Free energy of the Ising model with four-spin terms on the square lattice with two types of bond

The infinite square lattice has a site at each integer (x,y). Sites that differ by (1,0) share a bond of type 1, and those that differ by (0,1) share a bond of type 2. Each site has a spin + or −, and δᵢⱼ is 1 for equal spins and 0 otherwise. Likewise tᵢⱼₖₗ = 1 marks four spins whose product is +. The Boltzmann weight has a factor 5^δᵢⱼ for each bond of type 1, (1/6)^δᵢⱼ for each bond of type 2 and (1/2)^(tᵢⱼₖₗ) for each set of four sites that form a ring of bonds. Bound κ = lim Z^(1/N), where Z sums these weights on a rectangle of N sites with free boundaries. The free energy per site is −kT ln κ.

Bounds are rounded outwards (lower ones down, upper ones up). Gaps and percentages come from the printed numbers.

Let λₙ and μₙ be the growth factors of Z per row on an open strip and on a cylinder, with rows of n sites along x. Building Z column by column instead uses a matrix S that is symmetric, because the weights are mirror symmetric. Rayleigh's principle for S, with half of a strip as trial vector, gives κ^(n−m) ≥ λₙ/λₘ for odd m < n, and tr Sⁿ gives κⁿ ≤ μₙ for even n (Calkin–Wilf).

Each growth factor is the top eigenvalue of a transfer matrix T. Rows equivalent under spatial symmetry or exchanging + with − form one class. Entry (i, j) sums the weights of all rows of class j that can follow one of class i.

Strip of 1, on + alone: λ₁ = 7/6.
Strip of 2, on ++, +−: 72T = [185 24; 120 37], so λ₂ = (111 + 2√2089)/72 ≈ 2.8113.
Cylinder of 2, joined both ways round, on ++, +−: 144T = [925 48; 1200 37], so μ₂ = (481 + 12√1769)/144 ≈ 6.8452.
Strip of 3, on +++, ++−, +−+: 864T = [5425 840 168; 2100 1925 84; 4200 840 217] maps (15, 8, 12) to (90111, 47908, 72324), so 47908/8 ≤ 864λ₃ ≤ 72324/12. Numerically, λ₃ ≈ 6.9513.
Cylinder of 3, on +++, ++−: 1728T = [27125 2520; 21000 2765] has the characteristic factor x² − 29890x + 22080625, so μ₃ ≈ 16.859.
Strip of 4, on ++++, +++−, ++−+, ++−−, +−+−, +−−+: 10368T = [162125 22200 8880 3600 576 1440; 55500 39625 3600 22200 888 2220; 111000 18000 7925 11100 444 4440; 18000 44400 4440 32425 288 2880; 72000 44400 4440 7200 1297 720; 36000 22200 8880 14400 144 6485] maps (58, 27, 42, 17, 32, 19) to (10482602, 4888071, 7544118, 3044441, 5738864, 3432983), so 3044441/17 ≤ 10368λ₄ ≤ 4888071/27. Numerically, λ₄ ≈ 17.428.
Cylinder of 4, on ++++, +++−, ++−−, +−+−: 20736T = [810625 88800 14400 1152; 555000 75625 44400 888; 180000 88800 61225 288; 720000 88800 14400 1297] maps (27, 19, 8, 24) to (23716923, 16798387, 7043912, 21273528), so 23716923/27 ≤ 20736μ₄ ≤ 21273528/24. Numerically, μ₄ ≈ 42.383.

Each eigenvalue lies between a Rayleigh quotient and the largest ratio (Tv)ᵢ/vᵢ of a positive vector (Collatz–Wielandt), and what follows uses those enclosures unrounded, or the exact values. The table skips some odd n, takes the best m, and gives the least gap so far in ln κ over the estimated entropy, Δ ≈ 0.093 per site.
n | m | κ ≥ | κ ≤ | gap/Δ | time
2 | 1 | 2.4096 | 2.6164 | 89% | <0.01 s
3 | 1 | 2.4409 | – | 75% | <0.01 s
4 | 3 | 2.5070 | 2.5516 | 19% | <0.01 s
5 | 3 | 2.5164 | – | 15% | <0.01 s
6 | 5 | 2.5356 | 2.5465 | 4.6% | <0.01 s
8 | 7 | 2.5432 | 2.5458 | 1.1% | <0.01 s
10 | 9 | 2.54507 | 2.54567 | 0.25% | 0.01 s
12 | 11 | 2.54551 | 2.54566 | 0.063% | 0.04 s
14 | 13 | 2.545618 | 2.545652 | 0.014% | 0.2 s
16 | 15 | 2.5456431 | 2.5456510 | 0.0033% | 0.7 s

In ln κ, the row n = 4 lies 16% of Δ below the best lower bound and 2.5% above the best upper one, whereas the naive λ₄^(1/4) = 2.043 lies 237% below the lower. Strips and cylinders with rows along y give 2.54474 ≤ κ ≤ 2.54569 up to n = 10.

Altogether 0.9343833 ≤ ln κ ≤ 0.9343865. Averaging each interaction independently, like Pauling, gives κ ≈ 2 × 3 × 7/12 × 3/4 = 2.6250, whose logarithm lies 33% of Δ above the upper bound.